Quantum bond vibrations in a C₁₂H₁₀ skeleton with two six-membered rings

In a Su–Schrieffer–Heeger model without Coulomb terms, 12 π electrons in all, each of spin ½, move on 12 carbon atoms, bonded along 1–2–3–4–5–6–7–8–9–10–11–12–3, 4–9. The one-electron matrix h has −t on each of the 13 bonds, and each t is the coordinate of its own untruncated oscillator, with the potential (t − 1)²/κ and the quantum ω. In units of an unstrained bond's hopping, κ = 1 and ω = 0.05. Enclose the ground energy E, counted from the free oscillators' zero-point energy.

Bounds are rounded outwards (lower ones down, upper ones up), and both terms of a bond's energy are rounded so as to lower it. The tables' gaps come from the printed numbers.

At t = 1, det(x + h) = (x − 1)²(x + 1)²(x² − 3)(x⁶ − 8x⁴ + 14x² − 3). The occupied Hückel levels are −2.365, −1.732, −1.469, −1.000, −1.000, −0.498, which before rounding give −16.129. A Lewis structure that doubles 1–2, 3–12, 4–9, 5–6, 7–8, 10–11, at t = 2, gives E ≤ −6·3 = −18.

At any geometry the electrons' energy is at least −tr|X|, with X = h − μ, and tr|X| ≤ tr(A + XA⁻¹X)/2 for every matrix A > 0. That is quadratic in the t's, so H lies above a set of softened harmonic oscillators. For μ = 0 and a diagonal A, each atom adds −A/2. A bond gains −ct², with c the mean of 1/A on its two atoms, and its ground energy is −c/(1 − κc) + (ω/2)(√(1 − κc) − 1).
A = 2.5, as in McClelland's bound, gives E ≥ −12·1.25 − 13(0.6667 + 0.0057) = −23.7412. Better, take A = 1.9 on the one atom with one bond, 2.4 on the eight atoms with two bonds and 2.8 on the three atoms with three bonds:
one bond of type 1–2: c = 215/456, 1 − κc = 241/456, energy −0.8922 − 0.0069
five bonds of type 2–2: c = 5/12, 1 − κc = 7/12, energy −0.7143 − 0.006
five bonds of type 2–3: c = 65/168, 1 − κc = 103/168, energy −0.6311 − 0.0055
two bonds of type 3–3: c = 5/14, 1 − κc = 9/14, energy −0.5556 − 0.005
So E ≥ −(1·1.9 + 8·2.4 + 3·2.8)/2 − 1·0.8991 − 5·0.7203 − 5·0.6366 − 2·0.5606 = −23.5548.

From above, relaxing the bonds to t = 1 + κp, with p the bond order, moves the levels to −3.73, −2.83, −2.40, −1.78, −1.56, −1.01, at an elastic cost of 5.278. From the unrounded levels, that determinant gives E ≤ −21.362, and mixing in states with one phonon and one electron–hole pair gives E ≤ −21.386 (20 ms). The unrounded levels' HOMO–LUMO gap goes from 0.997 to 2.016. The tables give upper minus lower bound relative to the upper bound's gain over Hückel, here 5.257. The choice A = |X|, with μ at the Fermi level, makes the inequality exact at one geometry. At the relaxed one its diagonal is 1.83, 2.26, 2.41, 2.45, 2.16, 2.20, 2.21, 2.15, 2.49, 2.12, 2.22, 2.13. The first two rows are worked above, and each later bound is a separate certificate with a full matrix A.
A | E ≥ | gap
a number | −23.7412 | 45%
by number of bonds | −23.5548 | 41%
|X| with every t ≈ 1.62 | −21.975 | 11%
|X| at the relaxed geometry | −21.466 | 1.5%
optimized (7 ms) | −21.466 | 1.5%

At the relaxed geometry the comparison potential touches the true one and is convex, so for classical nuclei that geometry is the global minimum (to 10⁻⁶ in energy). The optimized A leaves frequencies of 0.56, 0.59, 0.60, 0.61, 0.65, 0.66, 0.69, 0.70, 0.74, 0.75, 0.76, 0.78, 0.80 times ω. Against the determinant it loses 0.104, 0.44% of that in the potential's minimum and 99.56% in zero-point energy, while the phonon admixture gains 0.024. Uncertified:
bonds | Hückel p | relaxed t | mean t in the lower bound
1–2 | 0.90 | 1.94 | 1.94
2–3 | 0.42 | 1.33 | 1.33
3–4 | 0.50 | 1.50 | 1.50
3–12 | 0.66 | 1.72 | 1.71
4–5 | 0.57 | 1.54 | 1.54
4–9 | 0.52 | 1.56 | 1.56
5–6, 7–8 | 0.72 | 1.76 | 1.75
6–7 | 0.61 | 1.56 | 1.56
8–9 | 0.56 | 1.53 | 1.53
9–10 | 0.55 | 1.53 | 1.53
10–11 | 0.71 | 1.75 | 1.74
11–12 | 0.62 | 1.57 | 1.58

one change | range of relaxed t | E ≥, relaxed A | E ≥, optimized A | E ≤ | gap
ω = 0.03 | as above | −21.425 | −21.425 | −21.376 | 0.93%
ω = 0.3 | as above | −21.984 | −21.969 | −21.495 | 8.8%
ω = 0.5 | as above | −22.399 | −22.358 | −21.570 | 14%
ω = 1 | as above | −23.435 | −23.285 | −21.725 | 28%
κ = 0.1 | 1.04 to 1.09 | −16.663 | −16.663 | −16.652 | 2.1%
κ = 0.2 | 1.08 to 1.18 | −17.196 | −17.196 | −17.175 | 2.0%
κ = 0.3 | 1.12 to 1.27 | −17.729 | −17.729 | −17.699 | 1.9%
κ = 1.2 | 1.37 to 2.14 | −22.538 | −22.537 | −22.446 | 1.4%
κ = 1.5 | 1.43 to 2.43 | −24.149 | −24.148 | −24.042 | 1.3%